Critical couplings of the finite-range well r²(1 − r), from Birman–Schwinger traces

In the continuum in three dimensions, H = −∇² − g v(r) (ħ = 1, mass ½), with v(r) = r²(1 − r) for r < 1 and v = 0 beyond. Bound states with ℓ = 0 appear at couplings g₁ < g₂ < …. Bound the first two from the sums Tₙ = Σⱼ gⱼ⁻ⁿ, then repeat for ℓ = 1 and for ℓ = 2.

Bounds are rounded outwards (lower ones down, upper ones up). Percentages come from the printed numbers.

At zero energy the radial function is f, with f″ + 2f′/r = −g v f and f(0) = 1. It joins 1/r at r = 1 when the Jost function D(g) = f(1) + f′(1) vanishes. In f = Σ(−g)ⁿfₙ, with f₀ = 1, the step from v fₙ to fₙ₊₁ turns r^p into r^(p+2)/((p + 2)(p + 3)). With D = Σ(−g)ⁿdₙ, so that dₙ₊₁ = ∫₀¹ r v fₙ dr:

v f₀ = r² − r³
f₁ = r⁴/20 − r⁵/30
d₁ = 1/4 − 1/5 = 1/20 = 0.05
v f₁ = r⁶/20 − r⁷/12 + r⁸/30
f₂ = r⁸/1440 − r⁹/1080 + r¹⁰/3300
d₂ = 1/160 − 1/108 + 1/300 = 7/21600 ≈ 0.0003240741
v f₂ = r¹⁰/1440 − 7r¹¹/4320 + 73r¹²/59400 − r¹³/3300
f₃ = r¹²/224640 − r¹³/112320 + 73r¹⁴/12474000 − r¹⁵/792000
d₃ = 1/17280 − 7/56160 + 73/831600 − 1/49500 = 349/432432000 ≈ 8.070633×10⁻⁷
d₄ ≈ 1.059761×10⁻⁹

Decimals are shown rounded, and later steps use unrounded values. D is the determinant Π(1 − g/gⱼ) of a positive kernel, so T₁ = d₁, T₂ = d₁T₁ − 2d₂, and so on by Newton's identities:

T₂ = 1/400 − 7/10800 = 1/540 ≈ 0.001851852
T₃ = 1/10800 − 7/432000 + 349/144144000 = 71/900900 ≈ 0.00007881008
T₄ = 71/18018000 − 7/11664000 + 349/8648640000 − 319729/75424789440000 ≈ 3.376481×10⁻⁶

Positivity means Tₙ^(−1/n) < g₁ < Tₙ₋₁/Tₙ. By Bonferroni's inequalities, the first zero of D cut off at order n is a lower bound for odd n and an upper one for even n. A validated node count gives 23.328608 < g₁ < 23.328609, and brackets give each printed bound's relative error, from the middle of that interval.

n | Tₙ^(−1/n) | Tₙ₋₁/Tₙ | zero at order n
1 | 20.0 (14%) | none | 20.0 (14%)
2 | 23.237 (0.39%) | 27.0 (16%) | 23.62 (1.2%)
3 | 23.3241 (0.019%) | 23.50 (0.73%) | 23.3200 (0.037%)
4 | 23.32834 (0.0012%) | 23.341 (0.053%) | 23.32878 (0.00074%)

Four traces also define a 2×2 Ritz problem, (T₁ − gT₂)(T₃ − gT₄) = (T₂ − gT₃)², or g² − 548.4856g + 12253.69 = 0. Its roots G₁ ≈ 23.333601 and G₂ ≈ 525.15 give g₁ ≤ 23.3337, 2.4 times closer than T₃/T₄, and g₂ ≤ 526. Taking G₂⁻⁴ ≈ 1.31×10⁻¹¹ out of T₄ gives g₁ ≥ 23.32836, barely above 23.32834. Taking G₁⁻² ≈ 0.0018367 out of T₂ gives g₂ ≥ 256, which is 10% below the node count's g₂ ≈ 285.48.

For ℓ = 1, the divisor is (p + 2)(p + 5) and D = f(1) + f′(1)/3:
v f₀ = r² − r³
f₁ = r⁴/28 − r⁵/40
d₁ = 1/12 − 1/15 = 1/60 ≈ 0.01666667
v f₁ = r⁶/28 − 17r⁷/280 + r⁸/40
f₂ = r⁸/2464 − 17r⁹/30240 + r¹⁰/5200
d₂ = 1/672 − 17/7560 + 1/1200 = 11/151200 ≈ 0.00007275132
d₃ = 1297/9081072000, d₄ ≈ 1.584374×10⁻¹⁰
T₂ = 1/3600 − 11/75600 = 1/7560 ≈ 0.0001322751
T₃ = 1/453600 − 11/9072000 + 1297/3027024000 = 43/30270240 ≈ 1.420537×10⁻⁶
T₄ ≈ 2.367562×10⁻⁸ − 9.623191×10⁻⁹ + 2.380409×10⁻⁹ − 6.337496×10⁻¹⁰ ≈ 1.579909×10⁻⁸
Then g² − 1048.897g + 85936.75 = 0, so 89.196 ≤ g₁ ≤ 89.59 and, from T₂, 361 ≤ g₂ ≤ 960.

For ℓ = 2, the divisor is (p + 2)(p + 7) and D = f(1) + f′(1)/5:
v f₀ = r² − r³
f₁ = r⁴/36 − r⁵/50
d₁ = 1/20 − 1/25 = 1/100 = 0.01
v f₁ = r⁶/36 − 43r⁷/900 + r⁸/50
f₂ = r⁸/3744 − 43r⁹/113400 + r¹⁰/7500
d₂ = 1/1440 − 43/40500 + 1/2500 = 53/1620000 ≈ 0.00003271605
d₃ ≈ 5.272146×10⁻⁸, d₄ ≈ 5.040159×10⁻¹¹
T₂ = 1/10000 − 53/810000 = 7/202500 ≈ 0.00003456790
T₃ = 7/20250000 − 53/162000000 + 70727/447174000000 = 823/4658062500 ≈ 1.766829×10⁻⁷
T₄ ≈ 1.76682902×10⁻⁹ − 1.13092516×10⁻⁹ + 5.2721461×10⁻¹⁰ − 2.0160636×10⁻¹⁰ ≈ 9.615121×10⁻¹⁰
Then g² − 1735.896g + 283028.3 = 0, so 179.58 ≤ g₁ ≤ 182.2 and, from T₂, 475 ≤ g₂ ≤ 1554.

In these two cases node counts give g₁ ≈ 89.236 and 179.95, and g₂ ≈ 433.95 and 606.05, so g₂/g₁ goes from 12.2 to 4.86 and 3.37. Bargmann's 1/T₁ now falls short of g₁ by 33% and 44%, and T₂^(−1/2) by 2.6% and 5.5%. Since 182.2 < 256, the first ℓ = 2 level binds before the second ℓ = 0 level.